Lower bounds from smaller clusters, for charges (+3, −2, −1, −1) of masses (2, 2, 1, 1)

Four point charges move in continuous three-dimensional space, with H = Σ pᵢ²/2mᵢ + Σᵢ<ⱼ qᵢqⱼ/rᵢⱼ and ħ = 1. Particles 1 to 4 have charges +3, −2, −1, −1 and masses 2, 2, 1, 1. E is the bottom of the spectrum, at zero total momentum, with identical particles symmetric in space. Labels such as 12 name groups of particles. Bound E by splitting H.

Bounds are rounded outwards (lower ones down, upper ones up). Gaps, and percentages of them, come from the printed numbers.

If H is split into pieces, E is at least the sum of their ground energies. An attraction −g/r with kinetic energy νk²/2, where the momentum k is conjugate to the separation, has the ground energy −g²/(2ν). An isolated pair has ν = 1/mᵢ + 1/mⱼ:
attracting pairs | g | ν | energy alone
12 | 6 | 1 | −18
13, 14 | 3 | 1.5 | −3

Drop the repulsions (23, 24, 34) and divide each particle's kinetic energy equally among its attractions. Rounded down, the pairs get ν₁₂ = 2/3; ν₁₃ = ν₁₄ = 7/6, so E ≥ −½[36/(2/3) + 2 × 9/(7/6)] ≥ −34.715. Better, particle 1 gives all to 12. Then ν₁₂ = ν₁₃ = ν₁₄ = 1, and E ≥ −½[36/1 + 2 × 9/1] = −27.000.

At zero total momentum p₁ can be eliminated, and any combination Σcₙpₙ with cⱼ − cᵢ = 1 (and c₁ = 0) is conjugate to the separation of i and j. A semidefinite program picks
k₁₂ = p₂ + 0.416p₃ + 0.416p₄, ν₁₂ = 0.99
k₁₃ = 0.06p₂ + p₃ + 0.126p₄, ν₁₃ = 1.307
k₁₄ = 0.06p₂ + 0.126p₃ + p₄, ν₁₄ = 1.307
To three decimals, Σνk² is 0.999p₂² + 1.499p₃² + 1.499p₄² + p₂·p₃ + p₂·p₄ + 1.001p₃·p₄, and twice the kinetic energy is p₂² + 1.5p₃² + 1.5p₄² + p₂·p₃ + p₂·p₄ + p₃·p₄. Unrounded, the latter minus the former is positive semidefinite. So E ≥ −½[36/0.99 + 2 × 9/1.307] ≥ −25.068.

A triple can also keep part of a repulsion. Each takes a positive part of the kinetic form, which fixes its three ν (rounded here, with their shares of the isolated values; the rest of each is spent in triples that lack that pair). Its energy is at least inf (hφ)/φ for its Hamiltonian h and any φ > 0 (Barta). Here log φ is a polynomial of 255 terms in compactified distances, and Bernstein expansions verify the infimum. With optimized shares:
123 (and likewise 124): potential −3/r₁₂ − 2.07/r₁₃ + 2/r₂₃, with ν₁₂ = 0.5000 (50%), ν₁₃ = 0.4918 (33%), ν₂₃ = 0.3489 (23%). Its pair 12 alone would have −9.000, and the triple is above −9.0393.
134: potential −0.93/r₁₃ − 0.93/r₁₄ + 1/r₃₄, with ν₁₃ = 0.9485 (63%), ν₁₄ = 0.9485 (63%), ν₃₄ = 1.3331 (67%). Its pair 13 alone would have −0.4559, and the triple is above −0.4622.
So E ≥ −2 × 9.0393 − 0.4622 ≥ −18.541.

From above, 200 correlated Gaussians give E ≤ −18.445, in ball arithmetic. Relative to that energy:
pieces | E ≥ | gap | seconds
pairs, equal shares | −34.715 | 88% | –
pairs, tuned shares | −27.000 | 46% | –
pairs, mixed momenta | −25.068 | 36% | 0.03
triples | −18.541 | 0.52% | 44
Thus −18.541 ≤ E ≤ −18.445, from the row for triples. Triples close 99% of the gap that pairs leave.

The rest is uncertified. The triples' own trial energies add up to −18.486, so up to about 57% of their gap comes from bounding them, and the rest from the splitting. With the repulsions dropped, the best triples would give about −25.0. In the Gaussian state the repulsion is 2.27 (23, 24) and 0.257 (34), or 38% of the pairs' gap of 6.623. Each triple's mean in that state exceeds its bound. The last column is the loss, relative to |E|, of the best splitting without that triple and its copies.
triple | mean | excess, over all copies | loss without it
123 (×2) | −8.9999 | 0.0788 | 28%
134 | −0.4458 | 0.0164 | 2.1%

The relaxations' optimal ⟨1/r⟩, beside the Gaussian state's:
pairs | coupling | pairs' optimum | triples' optimum | Gaussians
12 | −6 | 6.06 | 6.0 | 5.99
13, 14 | −3 | 2.30 | 0.61 | 0.582
23, 24 | +2 | dropped | 0.57 | 0.567
34 | +1 | dropped | 0.20 | 0.257